Raising a lower bound one Pauli string at a time: 8 electrons in 6 orbitals of carbodiimide with its C–N3 bond stretched to 1.40 Å

Carbodiimide (CH₂N₂, SMILES N=C=N, with its heavy atoms numbered from the left), with its C–N3 bond stretched from 1.20 to 1.40 Å. Bond lengths in Å: N3–H5 1.00. We keep 8 electrons in 6 localized RHF/cc-pVDZ orbitals, and freeze the other 14. Filled in the mean field: 1 = σ(N3–H5), 2 = sp(N3), 3 = σ(C–N3), 4 = π(C–N3). Empty: 5 = σ*(C–N3), 6 = σ*(N3–H5).

We keep only the states in which each of the orbital pairs (1, 6) and (3, 5) holds one up and one down electron. Orbitals 2 and 4 stay full. Each electron is then a qubit, which is 0 in the first orbital of its pair and 1 in the second. Qubits 1 and 2 are the pairs' up electrons, and 3 and 4 their down electrons. Leaving out states can only raise the energy, so a lower bound for these qubits is not one for the whole active space. In Pauli strings, with rounded coefficients in millihartree and without its constant or any very small terms, H is defined as the average of this sum and its image under the exchange of qubits 1 ↔ 3 and 2 ↔ 4:
−6 X1 − 967 Z1 − 30 X2 − 1085 Z2 − 77 X1X2 − 18 X1Z2 + 3 Y1Y2 − 4 Z1X2 + 162 X1X3 + 50 X1Z3 + 20 Z1Z3 − 104 X1X4 − 26 X1Z4 − 7 Z1X4 + 168 X2X4 + 41 X2Z4 + 17 Z2Z4

E₀ is the lowest eigenvalue of this H. Its energy is linear in the moments, the expectation values of Pauli strings. As H is real, we can take the state to be real, so that strings with an odd number of Y's have moment zero. We also average the state over the exchange, so that a string and its image have the same moment. Minimizing ⟨H⟩ over all values of the moments that meet a chosen set of necessary conditions is a semidefinite program, and gives a lower bound (the moment or sum-of-squares hierarchy, or bootstrap).

The conditions that we impose are:
- Box bounds: every moment is within ±1.
- The square O†O has ⟨O†O⟩ ≥ 0 for every real combination O of the operators in a chosen basis, so that their moment matrix ⟨A†B⟩ is positive semidefinite. The basis can hold 1 and any string on one or two qubits, times i if it has an odd number of Y's. Products follow from X² = Y² = Z² = 1, XY = iZ, YZ = iX and ZX = iY. A moment enters the program when it first appears in H or in a condition, so a larger basis can bring new unknowns. So we test a candidate on the known part of its matrix, leaving out the operators whose products with it are new moments.

This H is small enough to diagonalize, so we do that first. To make a trial state, we take the main kets of the exact lowest state, and optimize and round their amplitudes. This trial state, which we don't normalize, gives an upper bound. Its kets give the qubits in order, with Z = 1 on 0 and Z = −1 on 1.
ψ = 200|0000⟩ − 16|1010⟩ − 15|0101⟩ + 4|0110⟩ + 4|1001⟩ + 3|1100⟩ + 3|0011⟩ + |1111⟩
Its energy is U ≈ −2044.085, and its correlation energy, counted from its first ket, is 29. By the gap we mean U minus the lower bound, and by a gain or loss a rise or fall of the lower bound. We also use E₀ to judge our progress and decide when to stop.

We start with these operators in the basis:
Basis: 1, X1, Z1, X2, Z2, X3, Z3, X4, Z4
The bound is then −2377.

At each step we look for single operators or small groups that would rule out the current minimizer, and shortlist them, mainly by cheap estimates that use ψ. We try each candidate by solving again, and keep the one that raises the bound most per operator. Those that we show or work through are picked afterwards: the winner, and a sample that favours large gains and violations. Choices are made before rounding, and ties or very near ties are broken arbitrarily. Gains, losses and computed bounds follow from the rounded gaps, so a very small gain or loss shows as zero. Moments, matrix entries, weights and other diagnostics are each rounded from unrounded values, so they can disagree in the last digits, or show as zero when small. Numbers are computed in floating point unless they are called proved. Proved bounds are rounded outwards, and the windows between them come from the printed numbers, as do percentages. By the minimizer we mean the optimal moments, taken near their analytic centre if they aren't unique.

The dual solution is a certificate: it writes ⟨H⟩ as the bound plus nonnegative terms, such as weighted squares. A term's slack is its value in ψ, so the slacks add up to the gap and show where the bound, or ψ, falls short. In a tight certificate, an operator's square can therefore have a large weight only if the operator nearly annihilates ψ. A certificate's split into squares isn't unique, so squares that we quote in different places can come from different splits. If a square averages to −v at the minimizer, forcing it up to zero should raise the bound by about kv²/2, where k is its stiffness. A new operator often gains more than that, since it allows other squares too. One extra solve gives the stiffness of every square: 1/k = gᵀ(∇²Φ)⁻¹g, where g is the gradient of that average with respect to the independent moments, and Φ = −μ Σ log det is the interior-point solver's barrier, summed over the blocks and scalar inequalities, at the central path's point with μ = gap/200. These estimates can be a poor guide, so we leave them out of a step's table, or its set of worked examples, if that has an estimate far above the gap.

Step 1. The gap is 333. We try 51 candidates, and show 10.
Terms with most slack, taking at most one from each block: the square of X2 + X4 − 0.9 X1 − 0.9 X3 + … with weight 60 has 172.
(a) The minimizer has ⟨X1X4⟩ = 1 (0.04 in ψ; coefficient −104 in ⟨H⟩, counting every term with this moment) and ⟨Z1⟩ = 1.00. For O = X1 + 0.7 iY1 − 0.7 X4,
⟨O†O⟩ = 1.98 − 1.4⟨Z1⟩ − 1.4⟨X1X4⟩ = 1.98 − 1.40 − 1.40 = −0.82, against 0.55 in ψ.
Adding iY1 would give the enlarged matrix the lowest eigenvalue −0.51, whose eigenvector's square has stiffness 770, which suggests a gain of 100. It gains 175.
(b) The minimizer has ⟨Z2⟩ = 1.00. For O = X2 + 0.7 iY2 − 0.7 X3,
⟨O†O⟩ = 1.98 − 1.4⟨Z2⟩ − 1.4⟨X1X4⟩ = 1.98 − 1.40 − 1.40 = −0.82, against 0.55 in ψ.
Adding iY2 would give eigenvalue −0.51 and stiffness 770, so we expect 100. It gains 181.
Gains from other candidates: iY3 → 175; iY3 and iY4 → 331; iX1Y2 → 30; iY1X2 → 30; iZ1Y2 → 163; Y1Y4 and Z1Z4 → 27; Z2X3 → 27; iZ3Y4 → 163.
We keep iY2. To see why iY2 and X2 go together, note that iY2|0000⟩ = −X2|0000⟩. So this ket of ψ is annihilated by iY2 + X2. Its square averages to 0.025 in ψ, against 1.0 for iY2 alone. The new certificate has iY2 in the square of X2 + 0.99 iY2 + 0.21 Z2 − 0.2 + …, with weight 492.

Step 2. The gap is 151.9. We try 51 candidates, and show 8.
Terms with most slack: the square of X3 + 0.99 X1 − 0.23 X2 − 0.23 iY2 + … with weight 81 has 133.
(a) The minimizer has ⟨Y1Y2⟩ = −1 (−0.04 in ψ; coefficient 3 in ⟨H⟩) and ⟨Z1⟩ = 1.00. For O = iY1 + 0.7 X1 + 0.7 iY2,
⟨O†O⟩ = 1.98 − 1.4⟨Z1⟩ + 1.4⟨Y1Y2⟩ = 1.98 − 1.40 − 1.40 = −0.82, against 0.55 in ψ.
Adding iY1 would give eigenvalue −0.73 and stiffness 48, so we expect 13. It gains 149.7.
(b) The minimizer has ⟨Z2⟩ = 0.99, ⟨X1X2⟩ = 0.00 and ⟨Z1Z2⟩ = 0.98. For O = X2 + iY1Z2 + 0.6 X1 + 0.6 iY2,
⟨O†O⟩ = 2.72 + 2⟨Y1Y2⟩ + 1.2⟨X1X2⟩ − 1.2⟨Z2⟩ − 1.2⟨Z1Z2⟩ = 2.72 − 2.00 + 0.00 − 1.19 − 1.18 = −1.65, against 0.32 in ψ.
Adding iY1Z2 would give eigenvalue −0.74 and stiffness 47, so we expect 13. It gains 111.7.
Gains from other candidates: iZ1Y2 → 3.4; X1X3 → 142.9; Z1X3 → 143.2; iZ1Y3 → 1.9; iY2X4 → 0.8; Y3Y4 → 3.0.
We keep iY1. Note that iY1|0000⟩ = −X1|0000⟩. So this ket of ψ is annihilated by iY1 + X1. Its square averages to 0.028 in ψ, against 1.0 for iY1 alone. The new certificate has iY1 in the square of X1 + 0.98 iY1 + 0.18 X3 − 0.05 + …, with weight 452.

Step 3. The gap is 2.221. We try 38 candidates, and show 7.
Terms with most slack: the square of X1 + 0.99 iY1 + 0.41 Z3 − 0.86 + … with weight 59 has 1.1.
The minimizer has ⟨Z1Z3⟩ = 0.932 (1.00 in ψ) and ⟨Z1⟩ = 0.983. For O = Z1 + Z3 − Z1Z3 − 1,
⟨O†O⟩ = 4 + 4⟨Z1Z3⟩ − 8⟨Z1⟩ = 4.000 + 3.728 − 7.864 = −0.136, against 0.10 in ψ.
Adding Z1Z3 would bring in the new moments ⟨Z1X2Z3⟩ and ⟨Z1Z2Z3⟩, and give eigenvalue −0.033 and stiffness 6100, so we expect 3.3, except that a gain can't exceed the gap. It gains 0.625.
Other candidates:
add | lowest eigenvector of the enlarged matrix | eigenvalue −v | eigenvector's square in ψ | k | kv²/2 | gain
iY3, Z1X3 | 0.8 X3 + 0.4 iY3 − 0.4 Z1X3 + 0.1 X1 + … | −0.020 | 0.0015 | 18000 | 3.6 | 1.162
iY3, Z1X3, iZ1Y3 | 0.5 X3 + 0.5 iY3 − 0.5 Z1X3 − 0.5 iZ1Y3 + … | −0.033 | 0.025 | 6100 | 3.3 | 1.197
iY4, Z2X4 | 0.8 X4 + 0.4 iY4 − 0.4 Z2X4 + 0.1 X2 + … | −0.017 | 0.0013 | 23000 | 3.3 | 0.829
X1X3 | 0.4 Z1 + 0.4 Z3 − 0.1 X1X3 − 0.8 + … | −0.020 | 0.0015 | 18000 | 3.6 | 1.113
Z1Z4 | 0.5 Z1 + 0.5 Z4 − 0.5 Z1Z4 − 0.5 | −0.020 | 0.0017 | 50 | 0.010 | 0.001
Z2Z4 | 0.5 Z2 + 0.5 Z4 − 0.5 Z2Z4 − 0.5 + … | −0.028 | 0.022 | 7100 | 2.8 | 0.452
We keep X1X3. The new certificate has X1X3 in the square of X1 + iY1 − 0.22 X1X3 − 1.34 + …, with weight 22, and its cross terms with X1X3 supply 10 of the coefficient 50 of ⟨X1Z3⟩ in ⟨H⟩.

Step 4. The gap is 1.108. We try 29 candidates, and show 6.
The minimizer has ⟨Z2Z4⟩ = 0.943 (1.00 in ψ), ⟨Z2⟩ = 0.986 and ⟨X2X4⟩ = −0.159. For O = X2 + 0.5 iY2 − 0.5 X2Z4 + 0.2 X4,
⟨O†O⟩ = 1.54 − 2⟨Z2⟩ + 0.4⟨X2X4⟩ + 0.5⟨Z2Z4⟩ = 1.540 − 1.972 − 0.064 + 0.472 = −0.024, against 0.0045 in ψ.
Adding X2Z4 would bring in 5 new moments. It gains 0.781.
Gains from other candidates: iY4, Z2X4 and iZ2Y4 → 0.863; iY4, iZ2Y4 and iY3Z4 → 0.866; X2X4 → 0.778; X2Z4 and iY2Z4 → 0.802; Z2Z4 → 0.444.
We keep X2Z4. Note that X2Z4|0000⟩ = X2|0000⟩. So this ket of ψ is annihilated by X2Z4 − X2. Its square averages to 0.025 in ψ, against 1.0 for X2Z4 alone. The new certificate has X2Z4 in the square of X2 + 0.55 iY2 − 0.44 X2Z4 + 0.15 X4 + …, with weight 36.

Step 5. The gap is 0.327. We try 50 candidates, and show 9.
(a) The minimizer has ⟨X1Z2X4⟩ = 0.099 (0.04 in ψ; coefficient 0 in ⟨H⟩), ⟨Z1⟩ = 0.985, ⟨Z2⟩ = 0.987 and ⟨X1X4⟩ = 0.041. For O = X1 + iY1 − Z2X4 + 0.9 X4,
⟨O†O⟩ = 3.81 − 2⟨Z1⟩ − 2⟨X1Z2X4⟩ + 1.8⟨X1X4⟩ − 1.8⟨Z2⟩ = 3.810 − 1.970 − 0.198 + 0.074 − 1.777 = −0.061, against 0.045 in ψ.
Adding Z2X4 would bring in the new moment ⟨Y2Y4⟩, and give eigenvalue −0.027 and stiffness 1200, so we expect 0.44, except that a gain can't exceed the gap. It gains 0.067.
(b) The minimizer has ⟨X1Z2X3⟩ = −0.215 (−0.16 in ψ; coefficient 0 in ⟨H⟩). For O = X1 + iY1 + 0.2 X3Z4,
⟨O†O⟩ = 2.04 − 2⟨Z1⟩ + 0.4⟨X1Z2X3⟩ = 2.0400 − 1.9700 − 0.0860 = −0.0160, against 0.0050 in ψ.
Adding X3Z4 would bring in the new moments ⟨X1Z2Z3⟩ and ⟨X1Z2Z4⟩, and give eigenvalue −0.059 and stiffness 25, so we expect 0.044. It gains 0.044.
Gains from other candidates: X1Z2 → 0.040; X1Z2 and X1Z4 → 0.052; X1Z2 and Z2X4 → 0.077; iZ1Y2 → 0.017; iY1X3 → 0.003; iZ1Y3 → 0.038; Z2X3 → 0.053.
We keep Z2X4. The new certificate has Z2X4 in the square of iY2 + 0.99 X2 + 0.14 Z2X4 − 0.05 X3 + …, with weight 458, and its cross terms with Z2X4 supply 132 of the coefficient 168 of ⟨X2X4⟩ in ⟨H⟩.

Step 6. The gap is 0.260. We try 46 candidates, and show 6.
Terms with most slack: the square of X1 + 0.98 iY1 + 0.17 X3 − 0.09 X2 + … with weight 444 has 0.12.
add | eigenvector | −v | in ψ | k | kv²/2 | gain
X1Z2, Z2X3 | 0.6 X1 + 0.5 Z2X3 − 0.5 X3 − 0.4 X1Z2 + … | −0.040 | 0.010 | 2.1 | 0.002 | 0.018
iZ1Y2 | 0.8 iY2 + 0.6 X2 − 0.2 iZ1Y2 + 0.09 X4 + … | −0.0015 | 0.00085 | 1500 | 0.002 | 0.016
iY1X3 | 0.6 X1X3 + 0.5 iY1X3 + 0.3 Z4 − 0.3 + … | −0.030 | 0.0075 | 4.9 | 0.002 | 0.004
Z1X3, iZ1Y3, iY1Z4 | 0.7 Z1X3 + 0.5 iY1Z4 − 0.4 iY1 − 0.3 X3 + … | −0.027 | 0.0055 | 5.2 | 0.002 | 0.035
iY2Z4 | 0.6 X2Z4 + 0.5 iY2Z4 − 0.4 Z3 + 0.4 Z1 + … | −0.0016 | 0.00075 | 340 | <0.001 | 0.014
iZ2Y4 | 0.5 Z2X4 + 0.5 iZ2Y4 + 0.5 iY2 + 0.4 X2 + … | −0.0028 | 0.00027 | 3400 | 0.013 | 0.017
We keep iZ2Y4. Note that iZ2Y4|0000⟩ = −Z2X4|0000⟩. So this ket of ψ is annihilated by iZ2Y4 + Z2X4. Its square averages to 0.025 in ψ, against 1.0 for iZ2Y4 alone. The new certificate has iZ2Y4 in the square of Z2X4 + 0.97 iZ2Y4 + 0.19 iY2 + 0.05 X2 + …, with weight 35.

Step 7. The gap is 0.243. We try 44 candidates, and show 9.
add | eigenvector | −v | in ψ | k | kv²/2 | gain
X1X2 | 0.5 Z1 + 0.4 Z2 + 0.03 X1X2 − 0.6 + … | −0.00060 | 0.00072 | 810 | <0.001 | 0.000
Z1Z2 | 0.6 Z2 − 0.6 Z1Z2 + 0.4 Z1 − 0.4 + … | −0.011 | 0.0017 | 41 | 0.002 | 0.003
iX1Y3 | 0.6 X1X3 + 0.6 iX1Y3 + 0.3 Z2 − 0.3 + … | −0.020 | 0.0075 | 4.6 | 0.001 | 0.002
X1Z3 | 0.8 X1 + 0.5 iY1 − 0.3 X1Z3 + 0.1 X3 + … | −0.00059 | 0.00043 | 1100000 | 0.19 | 0.044
iY1X3 | 0.6 X1X3 + 0.6 iY1X3 + 0.3 Z4 − 0.3 + … | −0.020 | 0.0075 | 4.6 | 0.001 | 0.002
Z1X4 | 0.7 X4 − 0.5 Z2X4 + 0.4 X2Z4 − 0.2 Z1X4 + … | −0.00089 | 0.0010 | 2100 | 0.001 | 0.001
X2Z3 | 0.8 X2 + 0.4 iY2 − 0.3 X2Z4 − 0.2 X2Z3 + … | −0.0010 | 0.0011 | 1500 | 0.001 | 0.002
iY2X3 | 0.5 Z1 + 0.5 Z2 − 0.019 iY2X3 − 0.5 + … | −0.00030 | 0.0013 | 810 | <0.001 | 0.002
X3X4 | 0.5 Z3 + 0.4 Z4 + 0.03 X3X4 − 0.6 + … | −0.00061 | 0.00071 | 820 | <0.001 | 0.002
We keep X1Z3.

With 7 operators added, the bound is −2044.284 and the gap is 0.199. We stop here, because little is left to gain in this way.

Putting every allowed operator into the basis would leave a gap of 0.126.

To see which of the first 6 choices still matter, we take each out of the final basis in turn:
operators | gain when added | loss if removed now
iY2 | 181 | 3.80
iY1 | 149.7 | 6.65
X1X3 | 1.113 | 0.006
X2Z4 | 0.781 | 0.056
Z2X4 | 0.067 | 0.073
iZ2Y4 | 0.017 | 0.053

The sum-of-squares certificate for the conditions that we chose, rounded to rational numbers and verified in exact arithmetic, proves E₀ ≥ −2044.284. These are some of its main squares:
weight | operator | slack
504 | X2 + 0.99 iY2 + 0.16 Z2X4 − 0.07 X1 + … | 0.049
486 | X1 + 0.96 iY1 + 0.16 X3 − 0.05 X4 + … | 0.131
32 | Z2X4 + 0.98 iZ2Y4 + 0.14 iY2 + 0.05 iY1 + … | 0.004
0.81 | X1Z3 + 0.96 iY1 − 0.92 Z3 + 2.23 + … | 0.014
0.090 | Z4 − Z2 + 0.91 Z3 − 0.9 Z1 + … | 0.001
Note that X2|0000⟩ = −iY2|0000⟩. So this ket of ψ is annihilated by X2 + iY2. Its square averages to 0.025 in ψ, against 1.0 for X2 alone.

With the trial state, we have proved −2044.284 ≤ E₀ ≤ −2044.084, a window of 0.200, or 0.69% of ψ's correlation energy. Our earlier diagonalization gave E₀ ≈ −2044.211, so the lower bound is off by 0.073 and the upper by 0.127.